Order of two Bloch levels at Γ in a hexagonal lattice with space group P6mm

A particle in the infinite continuum has H = −∇² + V, with

V = 0.2 C₁ + 0.2 C₂ − 0.2 C₃
C₁ = cos x + cos y + cos(x − y)
C₂ = cos z
C₃ = [cos x + cos y + cos(x − y)] sin z

The coordinates are the phases bᵢ·r of the cell's reciprocal basis, so ∇² = ∂x² + ∂x∂y + ∂y² + 1.5∂z², with energies in units of ħ²b₁²/2m. Reciprocal vectors G = (h, j, l) have integer entries, and |G|² = h² + hj + j² + 1.5l².

At Bloch vector k = (0, 0, 0), sector A is even under (x, y, z) → (−y, −x, z), and odd under (−x, −x + y, z). Sector B is even under (x − y, −y, z), and odd under (−x + y, y, z). Bound their lowest levels, E_A and E_B, and Δ = E_B − E_A.

Bounds are rounded outwards (lower ones down, upper ones up), and each term in a sum's upper bound is rounded up. Percentages and bounds on Δ come from the printed numbers.

Term by term V ≥ −(0.2×3 + 0.2×1 + 0.2×3) = −1.4, and subdividing the cell proves V ≥ v = −0.661.

Sector A has symmetrized waves of kinetic energy 1, 2.5, 2.5, …, of which five are needed.

function | kinetic energy t | mean square
f₁ = sin x − sin y − sin(x − y) | 1 | 3/2
f₂ = [sin x − sin y − sin(x − y)] sin z | 2.5 | 3/4
f₃ = [sin x − sin y − sin(x − y)] cos z | 2.5 | 3/4
f₄ = sin 2x − sin 2y − sin(2x − 2y) | 4 | 3/2
f₅ = [sin 2x − sin 2y − sin(2x − 2y)] sin z | 5.5 | 3/4

C₁f₁ = −f₁ + (1/2) f₄
C₂f₁ = f₃
C₃f₁ = −f₂ + (1/2) f₅
Vf₁ = −0.2 f₁ + 0.2 f₂ + 0.2 f₃ + 0.1 f₄ − 0.1 f₅

So f₁ has energy θ = 1 − 0.2 = 0.8, and squared couplings (after normalization) w₂ = 0.2²/2 = 0.02, w₃ = 0.2²/2 = 0.02, w₄ = 0.1² = 0.01 and w₅ = 0.1²/2 = 0.005. Orthogonal to f₁, H ≥ t + v ≥ 2.5 − 0.661 = 1.839. By the Schur complement, any E below 1.839 with Σ w/(t + v − E) ≤ θ − E is a lower bound. At E = 0.757 the sum is 0.04/1.082 + 0.01/2.582 + 0.005/4.082 ≤ 0.0370 + 0.0039 + 0.0013 = 0.0422, and θ − E = 0.043, so E_A ≥ 0.757. Temple's inequality, with variance Σw = 0.055 and the second level at least 1.839, gives 0.8 − 0.055/1.039 ≥ 0.747. V averages −0.2 in f₂, so f₁ + u f₂ has energy (0.8 + 0.2 u + 1.15 u²)/(1 + 0.5 u²), and u = −0.13 gives E_A ≤ 0.787.

Sector B starts at t = 1, 2.5, 2.5, …, of which nine are needed.

function | t | mean square
g₁ = sin x + sin(x − y) | 1 | 1
g₂ = sin x sin z + sin(x − y) sin z | 2.5 | 1/2
g₃ = sin x cos z + sin(x − y) cos z | 2.5 | 1/2
g₄ = sin(2x − y) | 3 | 1/2
g₅ = sin(x − 2y) + sin(x + y) | 3 | 1
g₆ = sin 2x + sin(2x − 2y) | 4 | 1
g₇ = sin(2x − y) sin z | 4.5 | 1/4
g₈ = sin(x − 2y) sin z + sin(x + y) sin z | 4.5 | 1/2
g₉ = sin 2x sin z + sin(2x − 2y) sin z | 5.5 | 1/2

C₁g₁ = (1/2) g₁ + g₄ + (1/2) g₅ + (1/2) g₆
C₂g₁ = g₃
C₃g₁ = (1/2) g₂ + g₇ + (1/2) g₈ + (1/2) g₉
Vg₁ = 0.1 g₁ − 0.1 g₂ + 0.2 g₃ + 0.2 g₄ + 0.1 g₅ + 0.1 g₆ − 0.2 g₇ − 0.1 g₈ − 0.1 g₉

Here θ = 1 + 0.1 = 1.1, and w₂ = 0.1²/2 = 0.005, w₃ = 0.2²/2 = 0.02, w₄ = 0.2²/2 = 0.02, w₅ = 0.1² = 0.01, w₆ = 0.1² = 0.01, w₇ = 0.2²/4 = 0.01, w₈ = 0.1²/2 = 0.005 and w₉ = 0.1²/2 = 0.005. E must stay below 2.5 − 0.661 = 1.839. At E = 1.034 the sum is 0.025/0.805 + 0.03/1.305 + 0.01/2.305 + 0.015/2.805 + 0.005/3.805 ≤ 0.0311 + 0.0230 + 0.0044 + 0.0054 + 0.0014 = 0.0653, and θ − E = 0.066, so E_B ≥ 1.034. Temple's inequality, with variance Σw = 0.085, gives 1.1 − 0.085/0.739 ≥ 0.984. V averages 0.1 in g₃, so g₁ + u g₃ has energy (1.1 + 0.2 u + 1.3 u²)/(1 + 0.5 u²), and u = −0.13 gives E_B ≤ 1.087.

So far 0.247 ≤ Δ ≤ 0.33, which already puts A lower. Now let P project on a sector's n functions of least kinetic energy, listed above or not. Ritz's upper bound ignores the rest. Schur's lower bound keeps the couplings to them, but lowers V to −0.661 among them. Aronszajn's lowers W = V + 0.661 ≥ 0 to WP(PWP)⁻¹PW, and also bounds the second level, which Temple's inequality needs.

sector | n | Ritz (upper) | Schur | Aronszajn | Temple | (upper − best lower)/splitting | time
A | 1 | 0.800 | 0.757 | 0.761 | 0.747 | 13% | 4 ms
A | 3 | 0.7738 | 0.7678 | 0.7679 | 0.7619 | 2.0% | 3 ms
A | 9 | 0.768894 | 0.768877 | 0.768877 | 0.768806 | 0.0058% | 4 ms
A | 23 | 0.76887875 | 0.76887868 | 0.76887868 | 0.76887821 | 2.4×10⁻⁵% | 5 ms
B | 1 | 1.100 | 1.034 | 1.039 | 0.984 | 21% | 4 ms
B | 3 | 1.084 | 1.051 | 1.053 | 1.039 | 11% | 4 ms
B | 10 | 1.06292 | 1.06206 | 1.06207 | 1.06052 | 0.29% | 11 ms
B | 23 | 1.062196 | 1.062168 | 1.062168 | 1.062054 | 0.0095% | 6 ms
B | 55 | 1.06217106 | 1.06217103 | 1.06217103 | 1.06217081 | 1.0×10⁻⁵% | 11 ms

Hence 0.29329228 ≤ Δ ≤ 0.29329238, and A is lower. Among all the levels at this k (uncertified), E_A is band 2 and E_B is shared by bands 5 and 6.

First-order perturbation theory gives Δ = 0.3. Second order gives 0.8 − 0.04/1.5 − 0.01/3 − 0.005/4.5 ≈ 0.768889 for A, which is provably too high, by about 0.0035% of |Δ|. For B it gives 1.1 − 0.025/1.5 − 0.03/2 − 0.01/3 − 0.015/3.5 − 0.005/4.5 ≈ 1.059603, which is provably too low, by about 0.88% of |Δ|.

Against E_A ≈ 0.76887869 (from a more precise calculation), at n = 9 the Ritz value, 0.76889392, is 0.00001523 too high and the Schur bound, 0.76887744, is 0.00000125 too low. The omitted part of the state has mean kinetic energy 9.4 and mean potential −0.02 (uncertified), where the bound assumes −0.661. Giving every omitted function the least of their kinetic energies, 8.5, makes the Schur bound 0.76887507, which multiplies its error by 2.9. Using the floor −1.4 instead makes the Schur bound 0.76887576, which multiplies its error by 2.3.